Magnetization steps of spins 1/2 on a ring of 15 with third-neighbour bonds

All 15 sites have spin s = 1/2. H = Σ J Sᵢ·Sⱼ over 30 bonds:
J = 1 on the path 1–2–…–15, 1–4, 1–13, 1–15, 2–5, 2–14, 3–6, 3–15, 4–7, 5–8, 6–9, 7–10, 8–11, 9–12, 10–13, 11–14, 12–15
Bound the lowest energy E(S) of each total spin. With M the total Sᶻ, which M are provably the ground state's in H − hM?

Bounds on E(S) are rounded outwards (lower ones down, upper ones up), and the largest ε is rounded up. Gaps, steps and percentages come from the printed numbers.

The polarized state has E(15/2) = 30×0.25 = 7.5. A magnon Σ uᵢS⁻ᵢ lowers this by ε if εuᵢ = Σⱼ J sⱼ(uᵢ − uⱼ). Here Σⱼ J sⱼ is 2 on every site, which leads to ε(ε − 3/2)²(ε − 5/2)⁴(ε⁴ − (17/2)ε³ + (99/4)ε² − (233/8)ε + 181/16)² = 0. The largest ε is the top root of ε⁴ − (17/2)ε³ + (99/4)ε² − (233/8)ε + 181/16, just under 3.7872 (2-fold). Magnons are bosons whose hard cores and SᶻSᶻ repulsion (J > 0) only raise the energy, so E(15/2 − k) ≥ 7.5 − 3.7872k, and ε is the saturation field.

For S = 5/2, split H − 2M into solvable pieces and their symmetry images, whose minima add up to a lower bound. S(A) sums the spins on the sites A, and a ⊗ b → c gives the sizes of two spins and of their sum. M′ is a piece's own M:
  0.5 S(1,3)·S(4,15) − 0.5M′ is least at 1 ⊗ 1 → 0: 0.5×(−2) − 0.5×0 = −1 [15 images]
Bonds in several pieces get their full J: 2×0.5 = 1 on 1–2, 1–4 (and bonds equivalent by symmetry). The pieces' fields total 4×0.5 = 2 on every site. The sum is −15×1 = −15, so at M = S, E(S) ≥ −15 + 2S.

A moment bound minimizes ⟨H⟩ requiring only ⟨O†O⟩ ≥ 0 for spin polynomials O of a given degree (at degree 3, scalars and vectors on connected sites), and that S² acts as S(S+1) in the moments used. From degree 2 it also uses two facts about a sector's lowest state: ⟨[H, Sᵢ·Sⱼ×Sₖ]⟩ = 0, and ⟨[O, [H, O]]⟩ ≥ 0 for O = Σ c Sᵢ·Sⱼ. At S = 5/2 the sizes are 7 (<0.1 s), 175 (0.3 s) and 1171 (3 s) moments. Certified bounds on E(S), with the pieces retuned for each S:
S | multiplets | magnons ≥ | pieces ≥ | degree 1 ≥ | degree 2 ≥ | degree 3 ≥ | trial ≤
13/2 | 14 | 3.712 | 3.500 | −7.798 | 3.712 | 3.712 | 3.713
11/2 | 90 | −0.075 | −0.500 | −11.080 | −0.017 | 0.085 | 0.255
9/2 | 350 | −3.862 | −4.500 | −13.857 | −3.201 | −3.045 | −2.736
7/2 | 910 | −7.649 | −7.750 | −16.130 | −5.751 | −5.626 | −5.238
5/2 | 1638 | −11.436 | −10.000 | −17.897 | −7.753 | −7.653 | −7.243
3/2 | 2002 | −15.224 | −11.250 | −19.159 | −9.190 | −9.088 | −8.749
1/2 | 1430 | −19.011 | −11.250 | −19.917 | −10.013 | −9.866 | −9.773

Relative to the spectrum's width, about 7.5 + 9.773 = 17.273, the worst gaps to the trial energies are 53% for magnons (at S = 1/2), 16% for pieces (at S = 5/2), 67% for degree 1 (at S = 13/2), 3.0% for degree 2 (at S = 7/2) and 2.4% for degree 3 (at S = 5/2).

M = S is lowest wherever its trial energy − hS is below the lower bound − hS′ of every other spin S′. That proves these steps below saturation:
  M = 1/2 between h = 0 and −9.088 + 9.773 = 0.685
  M = 11/2 between h = 0.255 + 3.045 = 3.3 and 3.712 − 0.255 = 3.457
  M = 13/2 between h = 3.713 − 0.085 = 3.628 and 7.5 − 3.713 = 3.787
The widest of these, at 1/15 of the full M, spans 18% of the saturation field. The table leaves M = 3/2, 5/2, 7/2 and 9/2 undecided.